Contact forces on a line: energy bounds for AABBC with masses 3 : 2 : 4

Particles on a continuous line, at zero total momentum, have H = Σpᵢ²/2mᵢ − Σgᵢⱼ δ(xᵢ − xⱼ), with ħ = 1, masses m_A = 3, m_B = 2 and m_C = 4, and couplings g_AA = 1, g_AB = 3, g_AC = 4, g_BB = 0 and g_BC = 1. Like particles are bosons. Bound the bottom E of the spectrum of AABBC, and test its stability.

Bounds given as decimals are rounded outwards (lower ones down, upper ones up), and decimal values of ε down. Percentages come from the printed numbers.

Pairs. If the kinetic energy is shared out as Σaᵢⱼpᵢⱼ², with pᵢⱼ conjugate to xᵢ − xⱼ, each attractive pair contributes at least −g²/4a. With μ the reduced mass, the naive a = 1/(8μ) drops the pairs' overall motion, and Hall and Post's a = (mᵢ + mⱼ)/(2μΣm) does not. Their optimized version also mixes spectators' momenta into each pᵢⱼ (particles are numbered alphabetically). Percentages are gaps to the best upper bound, relative to its size.
The attractive pairs AA, AB, AC and BC get a = (1/12, 5/48, 7/96, 3/32) and E ≥ −3 + 4 × (−108/5) + 2 × (−384/7) + 2 × (−8/3) ≥ −204.45 (156%), or a = (1/7, 25/168, 7/48, 9/56) and E ≥ −7/4 + 4 × (−378/25) + 2 × (−192/7) + 2 × (−14/9) ≥ −120.20 (51%). With p₁₂ = (p₁ − p₂)/2, p₁₃ = (p₁ − p₃)/2 + (79/560)p₂ + (123/560)p₄ + (59/280)p₅, p₁₅ = (p₁ − p₅)/2 − (15/104)p₂ − (1/52)(p₃ + p₄) and p₃₅ = (p₃ − p₅)/2 − (31/137)(p₁ + p₂) − (129/548)p₄, the shares can be a = (0.056939, 0.20629, 0.20490, 0.067128), rounded down, and E ≥ −94.52 (18%).

Orderings. Cut space into the orderings of the particles, and split each contact's g into shares y and y′ for the two orderings that meet there. In one ordering, give the particles numbers u that step up by y from left to right. Completing the squares |∂ᵢΨ + 2mᵢuᵢΨ|², with Σmu shifted to 0, absorbs those shares and leaves the energy ε = −2[Σmu² − (Σmu)²/Σm], so E ≥ min ε. One choice is y = g/2. Another is Barta's, 2mᵢuᵢ = −∂ᵢ ln ψ for ψ = exp(−Σκᵢⱼ|xᵢ − xⱼ|) with κ = μg, and then ε is ψ's local energy. Mirror images are counted together.
Here κ = 3/2 (AA), 18/5 (AB), 48/7 (AC), 0 (BB) and 4/3 (BC).
ordering | ε for y = g/2 | 2mu from ψ | its ε
AABBC | −817/28 | −1089/70, −879/70, 88/15, 88/15, 344/21 | −117.37
AABCB | −1049/28 | −1089/70, −879/70, 88/15, 96/7, 128/15 | −116.94
AACBB | −1249/28 | −1089/70, −879/70, 232/21, 128/15, 128/15 | −118.29
ABABC | −727/7 | −1089/70, −4/3, −75/14, 88/15, 344/21 | −87.72
ABACB | −839/7 | −1089/70, −4/3, −75/14, 96/7, 128/15 | −87.28
ABBAC | −97 | −1089/70, −4/3, −4/3, 129/70, 344/21 | −75.34
ABBCA | −346/7 | −1089/70, −4/3, −4/3, 8/3, 1089/70 | −82.46
ABCAB | −650/7 | −1089/70, −4/3, 0, 117/14, 128/15 | −70.63
ABCBA | −50 | −1089/70, −4/3, 0, 4/3, 1089/70 | −81.57
ACABB | −118 | −1089/70, −8/3, 81/70, 128/15, 128/15 | −77.86
ACBAB | −622/7 | −1089/70, −8/3, 4/3, 117/14, 128/15 | −71.52
BAABC | −1517/28 | −128/15, −117/14, −75/14, 88/15, 344/21 | −76.78
BAACB | −1861/28 | −128/15, −117/14, −75/14, 96/7, 128/15 | −76.35
BABAC | −1063/7 | −128/15, −117/14, −4/3, 129/70, 344/21 | −64.40
BACAB | −146 | −128/15, −117/14, 0, 117/14, 128/15 | −59.69
BBAAC | −1825/28 | −128/15, −128/15, −81/70, 129/70, 344/21 | −70.75
Halving is limited by BABAC, where u = (0, 3/2, 3, 9/2, 13/2) and E ≥ −2[509/2 − 50²/14] = −1063/7 (90%). Barta's choice is limited by AACBB, and gives E ≥ −118.29 (48%).

Best shares. Maximizing min ε, with y + y′ ≥ g at each contact, is a convex problem, whose solution is rounded here. The last column compares its multipliers with the orderings' probabilities in the best one-term trial state, each rounded so that they add up to 1.
ordering | y | ε | probability
AABBC | 0.5, 2.843, 0, 0.573 | −80.38 | 0.031 / 0.026
AABCB | 0.5, 2.807, 0.295, 0.427 | −80.39 | 0.057 / 0.048
AACBB | 0.5, 2.763, 0.705, 0 | −80.41 | 0.075 / 0.062
ABABC | 1.768, 0.157, 1.995, 0.539 | −80.40 | 0.040 / 0.037
ABACB | 1.738, 0.193, 2.196, 0.461 | −80.39 | 0.074 / 0.069
ABBAC | 1.984, 0, 1.005, 1.73 | −80.37 | 0.042 / 0.043
ABBCA | 2.185, 0, 0.664, 2.27 | −80.39 | 0.047 / 0.048
ABCAB | 2.009, 0.398, 1.804, 0.762 | −80.35 | 0.082 / 0.085
ABCBA | 2.238, 0.336, 0.336, 2.238 | −80.41 | 0.025 / 0.026
ACABB | 1.896, 1.237, 1.535, 0 | −80.37 | 0.084 / 0.085
ACBAB | 2.112, 0.602, 1.465, 0.815 | −80.41 | 0.075 / 0.080
BAABC | 1.232, 0.5, 2.289, 0.508 | −80.38 | 0.059 / 0.061
BAACB | 1.262, 0.5, 2.451, 0.492 | −80.38 | 0.110 / 0.114
BABAC | 1.016, 1.146, 0.711, 1.888 | −80.41 | 0.065 / 0.071
BACAB | 0.991, 1.549, 1.549, 0.991 | −80.41 | 0.063 / 0.070
BBAAC | 0, 1.854, 0.5, 2.104 | −80.36 | 0.071 / 0.075
So E ≥ −80.41, and with six decimals in y, E ≥ −80.39 (0.66%, 0.1 s).

Upper bounds. The state exp(−Σ c × gap between neighbours) is continuous if each rate c depends only on the two groups that the gap separates, and an ordering then has weight Π1/c, as does its mirror image.
Barta's ψ has c = 1089/70 (A|ABBC), 128/15 (B|AABC), 344/21 (C|AABB), 984/35 (AA|BBC), 3547/210 (AB|ABC), 3827/210 (AC|ABB), 256/15 (BB|AAC) and 2336/105 (BC|AAB), and the weighted mean of its unrounded ε gives E ≤ −79.07. Rates (15, 9.1, 17, 26, 18, 19, 17, 22) give −79.60, and a sum of six such terms gives −79.86 (7.8 s).

Result. The same method bounds the fragments, whose energies are the break-up thresholds. For the whole cluster, −80.39 ≤ E ≤ −79.86. The thresholds obey E(AABC) ≥ −56.02, E(ABBC) ≥ −33.09, E(AAC) + E(BB) ≥ −33.00 and E(AABB) ≥ −30.79, and the rest are no lower than the last, so AABBC is stable by at least 23.